A quantum Hall bilayer at total filling 2/3 of graphene's N = 1 Landau level, with Yukawa repulsion

Spin-polarized electrons, half in each of two infinite planes, are confined to graphene's N = 1 Landau level, at total filling ν = 2/3, with no tunnelling. Lengths are in magnetic lengths ℓ, and energies in e²/ℓ. The pair potential is v(r) = exp(−0.5r)/r, with transform v̂(k) = 2π/√(k² + 0.25). The level's form factor is F = 1 − (1/4)x, with x = k². Between the layers it is v_o = v(√(r² + d²)), for separations d = 0.2, 1 and 3. We bound ε, the least interaction energy per particle less the uniform mean field, in this projected model.

Bounds are rounded outwards: lower ones and their terms down, and upper ones (the trial states' energies) up. Gaps and percentages come from the printed numbers.

A particle has on average aₘ ≥ 0 partners of relative angular momentum m in its own layer, and bₘ ≥ 0 in the other. The guiding centres Rⱼ have three nonnegative structure factors s = ⟨|Σⱼσⱼ exp(ik·Rⱼ)|²⟩/N, averaged over angles. In s₊, σ = 1 and the mean density's peak is removed; in s₋, σ = ±1 by layer; and in sₓ, σ flips the layer. With [f] = ∫s f exp(−x/2) dx, x = k² and Laguerre's Lₘ(x),

aₘ = 2/3 − 2(−1)ᵐ + ([Lₘ]₊ + [Lₘ]₋)/2, bₘ = 2/3 + ([Lₘ]₊ − [Lₘ]₋)/2, [Lₘ]ₓ = (−1)ᵐ(2 − bₘ).

The last relation holds because swapping a pair's labels is, by the statistics, swapping its positions. Likewise aₘ = 0 for even m. With U_± = F²(v̂ ± v̂_o)/(8π), ε = ε₀ + ([U₊]₊ + [U₋]₋)/2, where ε₀ = −½∫(U₊ + U₋) exp(−x/2) dx = −0.26202, rounded down. Since s ≥ 0, any W ≤ U has [W] ≤ [U], and any Y ≥ 0 has [Y] ≥ 0. A certificate is a W whose moment the constraints bound from below. Interval arithmetic proves each inequality for all x > 0.

d = 0.2.
W₊ = 0.027875L₀ + 0.01121L₁ + 0.005565L₂ + 0.00007L₃ = 0.04472 − 0.02255x + 0.005775x²/2 − 0.00007x³/6 ≤ U₊
W₋ = 0.027515L₀ + 0.01127L₁ + 0.005395L₂ + 0.00024L₃ = 0.04442 − 0.02278x + 0.006115x²/2 − 0.00024x³/6 ≤ U₋
Y = 0.00018L₀ − 0.00006L₁ + 0.00006L₂ − 0.00017L₃ = 0.00001 + 0.00045x − 0.00045x²/2 + 0.00017x³/6 ≥ 0

x | 0.5 | 1 | 2.2 | 4 | 7 | 10.8 | 15
U₊ | 0.4069 | 0.2264 | 0.0560 | 0 | 0.0827 | 0.3291 | 0.7058
W₊ | 0.0342 | 0.0250 | 0.0090 | −0.00003 | 0.0244 | 0.1233 | 0.3168
U₋ | 0.0351 | 0.0252 | 0.0087 | 0 | 0.0217 | 0.1056 | 0.2624
W₋ | 0.0338 | 0.0247 | 0.0087 | −0.0003 | 0.0211 | 0.1046 | 0.2557
Y | 0.0002 | 0.0003 | 0.0002 | 0.00002 | 0.0019 | 0.0143 | 0.0518

So [W₊]₊ + [W₋]₋ − [Y]ₓ = 0.08618 − 0.08944ν + 0.00054b₀ + 0.02248a₁ + 0.00023b₂ + 0.00031a₃, and ε ≥ −0.2621 + 0.0132 = −0.2489.

d = 1.
W₊ = 0.088L₀ + 0.0365L₁ + 0.016L₂ + 0.002L₃ = 0.1425 − 0.0745x + 0.022x²/2 − 0.002x³/6 ≤ U₊
W₋ = 0.085L₀ + 0.0365L₁ + 0.016L₂ + 0.002L₃ = 0.1395 − 0.0745x + 0.022x²/2 − 0.002x³/6 ≤ U₋

x | 0.5 | 1 | 2.3 | 3.5 | 4 | 7 | 9.9 | 10.9
U₊ | 0.3140 | 0.1669 | 0.0340 | 0.0023 | 0 | 0.0558 | 0.1778 | 0.2307
W₊ | 0.1080 | 0.0787 | 0.0253 | 0.0022 | −0.0008 | 0.0457 | 0.1596 | 0.2057
U₋ | 0.1281 | 0.0847 | 0.0226 | 0.0017 | 0 | 0.0487 | 0.1637 | 0.2149
W₋ | 0.1050 | 0.0757 | 0.0223 | −0.0008 | −0.0038 | 0.0427 | 0.1566 | 0.2027

So [W₊]₊ + [W₋]₋ = 0.256 − 0.285ν + 0.003b₀ + 0.073a₁ + 0.004a₃, and ε ≥ −0.26202 + 0.03300 = −0.22902.

d = 3.
W₊ = 0.10455L₀ + 0.04495L₁ + 0.01915L₂ + 0.00265L₃ = 0.1713 − 0.0912x + 0.0271x²/2 − 0.00265x³/6 ≤ U₊
W₋ = 0.10455L₀ + 0.04505L₁ + 0.01925L₂ + 0.00275L₃ = 0.1716 − 0.0918x + 0.0275x²/2 − 0.00275x³/6 ≤ U₋
Y = 0.0002L₀ − 0.0001L₁ + 0.0001L₂ − 0.0001L₃ = 0.0001 + 0.0002x − 0.0002x²/2 + 0.0001x³/6 ≥ 0

x | 0.5 | 1 | 2.5 | 2.6 | 3.2 | 7 | 9.4 | 9.6
U₊ | 0.2375 | 0.1302 | 0.0213 | 0.0183 | 0.0054 | 0.0522 | 0.1467 | 0.1561
W₊ | 0.1290 | 0.0932 | 0.0211 | 0.0180 | 0.0037 | 0.0454 | 0.1445 | 0.1538
U₋ | 0.2046 | 0.1214 | 0.0211 | 0.0180 | 0.0054 | 0.0522 | 0.1467 | 0.1561
W₋ | 0.1291 | 0.0931 | 0.0209 | 0.0178 | 0.0036 | 0.0455 | 0.1429 | 0.1520
Y | 0.0002 | 0.0002 | 0.0002 | 0.0002 | 0.0003 | 0.0023 | 0.0070 | 0.0075

So [W₊]₊ + [W₋]₋ − [Y]ₓ = 0.3032 − 0.3426ν + 0.0002b₀ + 0.09a₁ + 0.0054a₃, and ε ≥ −0.26202 + 0.03740 = −0.22462.

Upper bounds come from Hartree–Fock states. In a coherent one every electron is in the layers' even superposition, and in a staggered one each layer has its own shifted copy of the pattern.

State | d = 0.2 | d = 1 | d = 3
coherent uniform occupation | −0.159 | −0.1241 | −0.0956
coherent stripes | −0.197 (period 4.2) | −0.1549 (period 4.2) | −0.1186 (period 4.2)
coherent triangular Wigner crystal | −0.207 (of holes) | −0.1626 (of holes) | −0.1244 (of holes)
coherent triangular crystal of 2-particle bubbles | −0.189 (of holes) | −0.1492 (of holes) | −0.1139 (of holes)
coherent triangular crystal of 3-particle bubbles | −0.169 (of holes) | −0.1339 (of holes) | −0.1027 (of holes)
staggered stripes | −0.190 (period 7.4) | −0.1702 (period 4.4) | −0.1681 (period 4.2)
staggered triangular Wigner crystal | −0.192 | −0.1899 | −0.1891
staggered square Wigner crystal | −0.194 | −0.1885 | −0.1860
staggered square crystal of 2-particle bubbles | −0.189 | −0.1626 | −0.1479

Optimized lower bounds follow, first from the pair constraints up to a given m, and last with one group of them left out.

Constraints | d = 0.2 | d = 1 | d = 3 | Time
s ≥ 0 alone | −0.263 | −0.2621 | −0.2621 | –
m ≤ 1 | −0.258 | −0.2517 | −0.2505 | 0.07 s
m ≤ 3 | −0.249 | −0.2282 | −0.2238 | 0.1 s
m ≤ 5 | −0.249 | −0.2277 | −0.2238 | 0.2 s
m ≤ 7 | −0.249 | −0.2274 | −0.2238 | 0.2 s
m ≤ 11 | −0.249 | −0.2268 | −0.2225 | 0.4 s
m ≤ 15 | −0.249 | −0.2267 | −0.2220 | 0.4 s
m ≤ 19 | −0.249 | −0.2267 | −0.2220 | 0.6 s
m ≤ 19 without the statistics' zeros | −0.249 | −0.2276 | −0.2234 | –
m ≤ 18 without aₘ ≥ 0 | −0.260 | −0.2567 | −0.2563 | –
m ≤ 19 without bₘ ≥ 0 | −0.249 | −0.2278 | −0.2220 | –
m ≤ 19 without sₓ ≥ 0 | −0.249 | −0.2267 | −0.2220 | –

With gaps relative to the best trial energy:
At d = 0.2, −0.2489 ≤ ε ≤ −0.207 (20%).
At d = 1, −0.2267 ≤ ε ≤ −0.1899 (19%).
At d = 3, −0.2220 ≤ ε ≤ −0.1891 (17%).

The first amplitudes at the relaxations' optima are uncertified, and 0 means under 0.0005.

m | 0 | 1 | 2 | 3 | 4 | 5 | 6 | 7
pseudopotential Vₘ in a layer | 0.391 | 0.215 | 0.128 | 0.0681 | 0.0441 | 0.0309 | 0.0227 | 0.0172
d = 0.2, Vₘ across | 0.334 | 0.191 | 0.116 | 0.0670 | 0.0438 | 0.0307 | 0.0226 | 0.0171
d = 0.2, aₘ | 0 | 0 | 0 | 1.68 | 0 | 1.79 | 0 | 0.01
d = 0.2, bₘ | 0 | 1.34 | 0 | 3.12 | 0.35 | 0 | 0 | 0
d = 1, Vₘ across | 0.181 | 0.117 | 0.0780 | 0.0527 | 0.0370 | 0.0270 | 0.0203 | 0.0156
d = 1, aₘ | 0 | 0 | 0 | 0.44 | 0 | 4.96 | 0 | 0.49
d = 1, bₘ | 0 | 1.30 | 1.27 | 1.47 | 0.11 | 0 | 0 | 0
d = 3, Vₘ across | 0.0438 | 0.0335 | 0.0259 | 0.0203 | 0.0161 | 0.0129 | 0.0105 | 0.00856
d = 3, aₘ | 0 | 0 | 0 | 0.38 | 0 | 4.96 | 0 | 0.88
d = 3, bₘ | 0 | 1.22 | 2.27 | 0 | 0 | 0.11 | 0.14 | 0.05